Relaxation rate of a birth–death process with mate-limited reproduction

A count n = 0, 1, 2, … rises by one at rate b(n) = 8 + 0.5n²/(n + 5) (inflow + mate-limited reproduction) and falls by one at rate d(n) = 0.5n + 0.2n(n − 1) (decay + pairwise competition). Bound the generator's gap Δ, with no cut-off on n.

Bounds are rounded outwards (lower ones down, upper ones up), and the constant B in Hardy's inequality is rounded up. Percentages come from the printed bounds.

For any observable f, the differences f(n+1) − f(n) decay under a tridiagonal matrix whose row n is −d(n), a(n) = b(n) + d(n+1), −b(n+1). Constants drop out, so its lowest level is Δ. A positive trial vector with successive ratios v(n) gives Chen's Barta-type bound Δ ≥ inf κ(n), κ = a(n) − d(n)/v(n−1) − b(n+1)v(n).
With v = 1, κ = (4n³ + 44n² + 120n + 125)/[10(n + 5)(n + 6)], and runs 5/12, 0.698, 1.02, 1.37, 1.74, 93/44, …. Its least value is at n = 0, so Δ ≥ 5/12.

From π(n+1)/π(n) = b(n)/d(n+1), the equilibrium π runs 0.00025, 0.0041, 0.0235, 0.0722, 0.1406, 0.1923, 0.1976, 0.1600, 0.1057, 0.0585, 0.0277, 0.0114, 0.0042, …, with median 6. Hardy's inequality gives Δ ≥ 1/(4B), where B is the largest product of a tail's probability and the resistance Σ1/(πb) between it and the median. From the unrounded π, the largest on each side are 0.241 × 1.36 for n ≤ 4 and 0.209 × 1.15 for n ≥ 8. So Δ ≥ 1/(4 × 0.328) ≥ 0.762.

To force κ ≥ x, take p(n) = b(n+1)v(n) from the pivots p(n) = a(n) − x − b(n)d(n)/p(n−1). Long values of b, d and a are shown to five digits, but used unrounded:
n | b | d | a | p at x = 2.3, rounded down | at 2.31, up
0 | 8 | 0 | 8.5 | 6.2 | 6.19
1 | 97/12 | 0.5 | 569/60 | 6.531 | 6.521
2 | 58/7 | 1.4 | 769/70 | 6.909 | 6.897
3 | 8.5625 | 2.7 | 12.9625 | 7.316 | 7.301
4 | 80/9 | 4.4 | 277/18 | 7.742 | 7.722
5 | 9.25 | 6.5 | 18.25 | 8.183 | 8.154
6 | 106/11 | 9 | 2369/110 | 8.637 | 8.591
7 | 241/24 | 11.9 | 3029/120 | 9.106 | 9.023
8 | 136/13 | 15.2 | 3817/130 | 9.598 | 9.429
9 | 305/28 | 18.9 | 949/28 | 10.14 | 9.749
10 | 34/3 | 23 | 233/6 | 10.82 | 9.786
11 | 11.78125 | 27.5 | 44.18125 | 11.93 | 8.765
12 | 208/17 | 32.4 | 8489/170 | 14.4 | 2.398
13 | 457/36 | 37.7 | 56.094 | – | −145.7
As p(12) ≥ b(13), continue with v = 1. Then κ(13 + j) − 2.3 ≥ (4j³ + 177j² + 2441j + 10043)/[10(j + 18)(j + 19)] ≥ 0, so Δ ≥ 2.3. The pivot −145.7 shows that a finite block has a level at or below 2.31, so Δ ≤ 2.31.

The same two tests, with x optimized:
pivots kept | tail v | Δ ≥ | Δ ≤ | width over the best upper bound | seconds
3 | 1 | 0.969 | 5.78 | 209% | 0.1
5 | 1 | 1.53 | 4.11 | 112% | 0.1
8 | 1 | 2.12 | 2.76 | 28% | 0.09
10 | 1 | 2.269 | 2.43 | 7.0% | 0.1
13 | 1 | 2.3027 | 2.3106 | 0.34% | 0.1
15 | 1 | 2.30381 | 2.30444 | 0.027% | 0.1
18 | 1 | 2.30389 | 2.30390 | <0.001% | 0.1

So 2.30389 ≤ Δ ≤ 2.30390, a width of under 0.001% of the upper bound. Hardy reaches 33% of that bound, and v = 1 reaches 18%. The test function n has ⟨b⟩/Var n ≈ 9.65/3.98, about 1.05 times that bound (uncertified).